Band minimum with Rashba spin–orbit coupling and a Zeeman term, in a hexagonal lattice with plane group p3m1

A spin-½ particle in the infinite plane has H = p² + 0.3 p₁σy − 0.3 p₂σx + 0.05 σz + V, where p₁ and p₂ are the components of −i∇ along ∇x and across it (on the side of ∇y), and

V = 0.4 C₁ − 0.2 C₂
C₁ = cos(2x − y) + cos(x − 2y) + cos(x + y)
C₂ = sin(3x − 2y) − sin(3x − y) + sin(2x − 3y) − sin(2x + y) − sin(x − 3y) + sin(x + 2y)

The coordinates are the phases bᵢ·r of the cell's reciprocal basis, so ∇² = ∂x² + ∂x∂y + ∂y², with energies in units of ħ²b₁²/2m. Reciprocal vectors G = (h, j) have integer entries, and |G|² = h² + hj + j². Bound its least energy E₁ over all Bloch vectors.

Bounds are rounded outwards (lower ones down, upper ones up), and squared distances are rounded up. Percentages come from the printed numbers.

Term by term V ≥ −(0.4×3 + 0.2×6) = −2.4, and subdividing the cell proves V ≥ v = −0.854. First bound E₀, the least energy of p² + V, whose eigenfunction is positive and so fully symmetric.

function | t = p² | mean square
f₁ = 1 | 0 | 1
f₂ = sin x − sin y − sin(x − y) | 1 | 3/2
f₃ = cos(2x − y) + cos(x − 2y) + cos(x + y) | 3 | 3/2
f₄ = sin 2x − sin 2y − sin(2x − 2y) | 4 | 3/2
f₅ = sin(3x − 2y) − sin(3x − y) + sin(2x − 3y) − sin(2x + y) − sin(x − 3y) + sin(x + 2y) | 7 | 3
f₆ = cos 3x + cos 3y + cos(3x − 3y) | 9 | 3/2
f₇ = cos(4x − 2y) + cos(2x − 4y) + cos(2x + 2y) | 12 | 3/2
f₈ = sin(4x − 3y) − sin(4x − y) + sin(3x − 4y) − sin(3x + y) − sin(x − 4y) + sin(x + 3y) | 13 | 3
f₉ = sin 4x − sin 4y − sin(4x − 4y) | 16 | 3/2
f₁₀ = sin(5x − 3y) − sin(5x − 2y) + sin(3x − 5y) − sin(3x + 2y) − sin(2x − 5y) + sin(2x + 3y) | 19 | 3

C₁f₁ = f₃
C₂f₁ = f₅
Vf₁ = 0.4 f₃ − 0.2 f₅
C₁f₃ = (3/2) f₁ + f₃ + f₆ + (1/2) f₇
C₂f₃ = −f₂ + f₄ + (1/2) f₅ − (1/2) f₈ − f₉ + (1/2) f₁₀
Vf₃ = 0.6 f₁ + 0.2 f₂ + 0.4 f₃ − 0.2 f₄ − 0.1 f₅ + 0.4 f₆ + 0.2 f₇ + 0.1 f₈ + 0.2 f₉ − 0.1 f₁₀

Orthogonal to f₁ and f₃, p² + V ≥ t + v ≥ 1 − 0.854 = 0.146. So E = −0.091 is a lower bound if the Schur complement of p² + V − E on f₁ and f₃ is nonnegative. Each other function lowers that by at most the product of its couplings over t + v − E, which leaves [[a, b], [b, c]], with
a = 0.091 − 0.12/6.237 ≥ 0.0717
c = 5.2365 − 0.06/0.237 − 0.06/3.237 − 0.03/6.237 − 0.24/8.237 − 0.06/11.237 − 0.03/12.237 − 0.06/15.237 − 0.03/18.237 ≥ 4.9174
|b| = |0.6 − 0.06/6.237| ≤ 0.5904
As a > 0 and ac ≥ b², E₀ ≥ −0.091. From above, f₁ + u f₃ has energy (1.2 u + 5.1 u²)/(1 + 1.5 u²), and u = −0.12 gives E₀ ≤ −0.069. More functions give −0.08543 ≤ E₀ ≤ −0.08542.

Without V the least energy is min [p² − √(0.09 p² + 0.0025)] = −0.05, so E₁ ≥ −0.9040. Multiplying the minimizing spinor plane wave by that eigenfunction gives E₁ ≤ E₀ − 0.05 ≤ −0.1354. Completing squares, H = (p₁ + 0.15σy)² + (p₂ − 0.15σx)² − 0.045 + 0.05σz + V. A gauge field, even a matrix one, can't bring the kinetic energy below that of the spinor's modulus, so this diamagnetic inequality gives E₁ ≥ E₀ − 0.045 − 0.05 ≥ −0.1805. Or give a share s of p² to the spin terms and the rest to V, and add the two parts' least energies. These rows include the best of s = 0.1, 0.2, …, 0.9:

s | spin part ≥ | lattice part ≥ | E₁ ≥
0.2 | −0.1181 | −0.1036 | −0.2217
0.4 | −0.0674 | −0.1313 | −0.1987
0.6 | −0.0542 | −0.1786 | −0.2328

V's symmetries, with the spin turned to match and time reversed for each reflection, leave 1/6 of the zone, a triangle with corners Γ = (0, 0), K′ = (2/3, −1/3) and K = (1/3, 1/3). Keep 146 spinor waves, and use H ≥ p² − 0.3 |p| − 0.904 on the rest, with |p| ≥ |G| − max |k|, in a Schur complement at energy 0.4, to get a lower matrix. Cut the domain into cells, and let μ be the lower matrix's least eigenvalue at k, which is at most the lowest band there. For any point c, μ − |k − c|² is concave in k, so its least value at the corners bounds the whole cell. With rounded entries, eight triangles give E₁ ≥ −0.1397:

corners | μ there | c | squared distance to c | least difference
Γ, (1/12, −1/24), (1/24, 1/24) | −0.1373, −0.1365, −0.1365 | (0.04, 0) | 0.0016, 0.0019, 0.0019 | −0.1389
(1/24, 1/24), (1/12, −1/24), (1/12, 1/12) | −0.1365, −0.1365, −0.1324 | (0.08, 0) | 0.0017, 0.0017, 0.0073 | −0.1397
(1/12, −1/24), (1/8, 0), (1/12, 1/12) | −0.1365, −0.1339, −0.1324 | (0.08, 0) | 0.0017, 0.0021, 0.0073 | −0.1397
(1/12, −1/24), (1/6, −1/12), (1/8, 0) | −0.1365, −0.1324, −0.1339 | (0.09, −0.03) | 0.0003, 0.0047, 0.0032 | −0.1371
(1/12, 1/12), (1/6, −1/12), (1/6, 1/6) | −0.1324, −0.1324, −0.1045 | (0.14, 0) | 0.0055, 0.0055, 0.0330 | −0.1379
(1/6, −1/12), (1/3, −1/6), (1/6, 1/6) | −0.1324, −0.1045, −0.1045 | (0.17, −0.01) | 0.0057, 0.0257, 0.0307 | −0.1381
(1/6, 1/6), (1/3, −1/6), K | −0.1045, −0.1045, 0.0480 | (0.25, 0) | 0.0209, 0.0209, 0.1459 | −0.1254
(1/3, −1/6), K′, K | −0.1045, 0.0516, 0.0480 | (0.33, −0.07) | 0.0091, 0.0941, 0.1641 | −0.1161

Ritz's value at Γ gives E₁ ≤ −0.137247. The slack is the distance to the best upper bound, as a share of E₀ − E₁ ≈ 0.0518. Now bisect the worst cell repeatedly, each half keeping its parent's bound if that is better. Here the corner values and distances aren't rounded.

method | E₁ ≥ | slack | time
diamagnetic | −0.1805 | 84% | –
sharing, s = 0.4 | −0.1987 | 119% | –
one triangle | −0.1587 | 41% | 21 ms
eight triangles | −0.1386 | 2.6% | 0.2 s
30 triangles | −0.137277 | 0.058% | 0.8 s

So −0.137277 ≤ E₁ ≤ −0.137247. The spin terms gain between 1.03 and 1.04 times what they do without V. At other couplings:

spin–orbit terms times | E₀ − E₁ | without V | a near-best k
0.5 | [0.0504, 0.0505] | 0.0500 | (0, 0)
1 | [0.0518, 0.0519] | 0.0500 | (0, 0)
1.5 | [0.0656, 0.0658] | 0.0630 | (0.17, 0.04)